Ising triangular-lattice fragment of six spins with a mode that stretches one bond and shortens another

With Pauli matrices X, Y, Z, and no cut-off on the quanta, whose energy is the unit,
H = h + a†a + gV(a + a†), g = 0.8,
h = X₁ + X₂ + X₃ + X₄ + X₅ + X₆ − 0.5(Z₁Z₂ + Z₂Z₃ + Z₂Z₅ + Z₂Z₆ + Z₃Z₄ + Z₃Z₅ + Z₃Z₆ + Z₄Z₅),
V = Z₃Z₄ − Z₄Z₅.
Enclose the lowest energy E.

Bounds are rounded outwards (lower ones down, upper ones up). Gaps come from the printed numbers.

h has the lowest level −6.717. With |A|² = A†A, dropping |a + gV|² leaves h − 0.64V² ≥ −7.795, where
V² = 2 − 2Z₃Z₅.
The bound ignores the commutators
C = [h, V] = −2i(Y₃Z₄ + Z₃Y₄ − Y₄Z₅ − Z₄Y₅),
D = [V, C] = −4(X₃ + X₅) − 8X₄ + 8Z₃X₄Z₅,
C†C = 16 + 8(X₃X₄ − Y₃Y₅ − Z₃Z₅ + X₄X₅).

Eigenstates have ⟨[H, Va]⟩ = ⟨(C − V)a − gV²⟩ = 0. Adding cg times this and its adjoint turns the square into |a + g(1 − c)V − gcC|², and leaves h − g²[(1 + c²)V² − c(1 − c)D + c²C†C]. Its lowest level, a lower bound on E for any c, is at least −7.348 at c = 0.05, −7.083 at 0.1, −6.990 at 0.15, −7.051 at 0.2 and −7.644 at 0.25 (near the best of eleven values tried, 30 ms in all). For c = 0.15 the operator is
h − 0.6544V² + 0.0816D − 0.0144C†C = −1.5392 + X₁ + X₂ + X₆ + 0.6736(X₃ + X₅) + 0.3472X₄ − 0.5(Z₁Z₂ + Z₂Z₃ + Z₂Z₅ + Z₂Z₆ + Z₃Z₄ + Z₃Z₆ + Z₄Z₅) − 0.1152(X₃X₄ − Y₃Y₅ + X₄X₅) + 0.924Z₃Z₅ + 0.6528Z₃X₄Z₅.

The adiabatic bound works with the coordinate q = (a + a†)/2 instead. The zero-point energy of an oscillator of frequency κ gives a†a ≥ (1 − κ²)q² − (1 − κ)/2, and what is left can be minimized at each q. The lowest level of h + 1.6qV is concave in q, so it lies above its chords, and its slope is at most 3.2 in size. At q = −2, −1.75, …, 2 it is at least −9.725, −9.042, −8.409, −7.852, −7.401, −7.075, −6.868, −6.755, −6.717, −6.746, −6.85, −7.051, −7.373, −7.826, −8.388, −9.026, −9.713. With κ = 0.5 the worst piece is −4.261 + 2.732q + 0.75q² − 0.25, at q ≈ −1.821, so E ≥ −6.999. A finer and wider grid gives −6.993 at κ = 0.45, and a coherent state at q = 0 gives E ≤ −6.716.

Ritz gives −6.833 with 1 quantum, −6.866 with 2, −6.8841 with 4 and −6.886647 with 8. From below, E ≥ x if every 64×64 pivot Fₙ = h + n − x − (n + 1)g²VFₙ₊₁⁻¹V is positive, where a completed square shows Fₙ ≥ n/2 for large n. With that and Ritz at 23 quanta, E is in [−6.8866597, −6.8866596] (0.1 s). Relative to the shift from h's level (≈ 0.170) the gaps are 534% (square), 61% (commutator) and 63% (adiabatic).

uncertified means | h | V² | D | C†C
lowest level at c = 0 | −6.25 | 2.41 | 16.90 | 29.94
at c = 0.15 | −6.62 | 1.62 | 13.48 | 28.41
Ritz state, with ⟨a†a⟩ ≈ 0.14 | −6.43 | 1.48 | 10.82 | 27.58

As g varies, with the lower bounds on the left:
g | square | commutator (c) | adiabatic (κ) | E | coherent state
0.2 | −6.760 | −6.730 (0.15) | −6.732 (0.97) | [−6.724, −6.723] | −6.716
0.4 | −6.904 | −6.772 (0.15) | −6.769 (0.9) | [−6.747, −6.746] | −6.716
0.6 | −7.210 | −6.851 (0.15) | −6.843 (0.75) | [−6.792, −6.791] | −6.716
0.8 | −7.795 | −6.990 (0.15) | −6.993 (0.45) | [−6.887, −6.886] | −6.716
1.2 | −10.239 | −9.046 (0.05) | −9.273 (0.05) | [−8.806, −8.805] | −8.782
1.6 | −14.391 | −13.402 (0.03) | −13.631 (0) | [−13.135, −13.134] | −13.127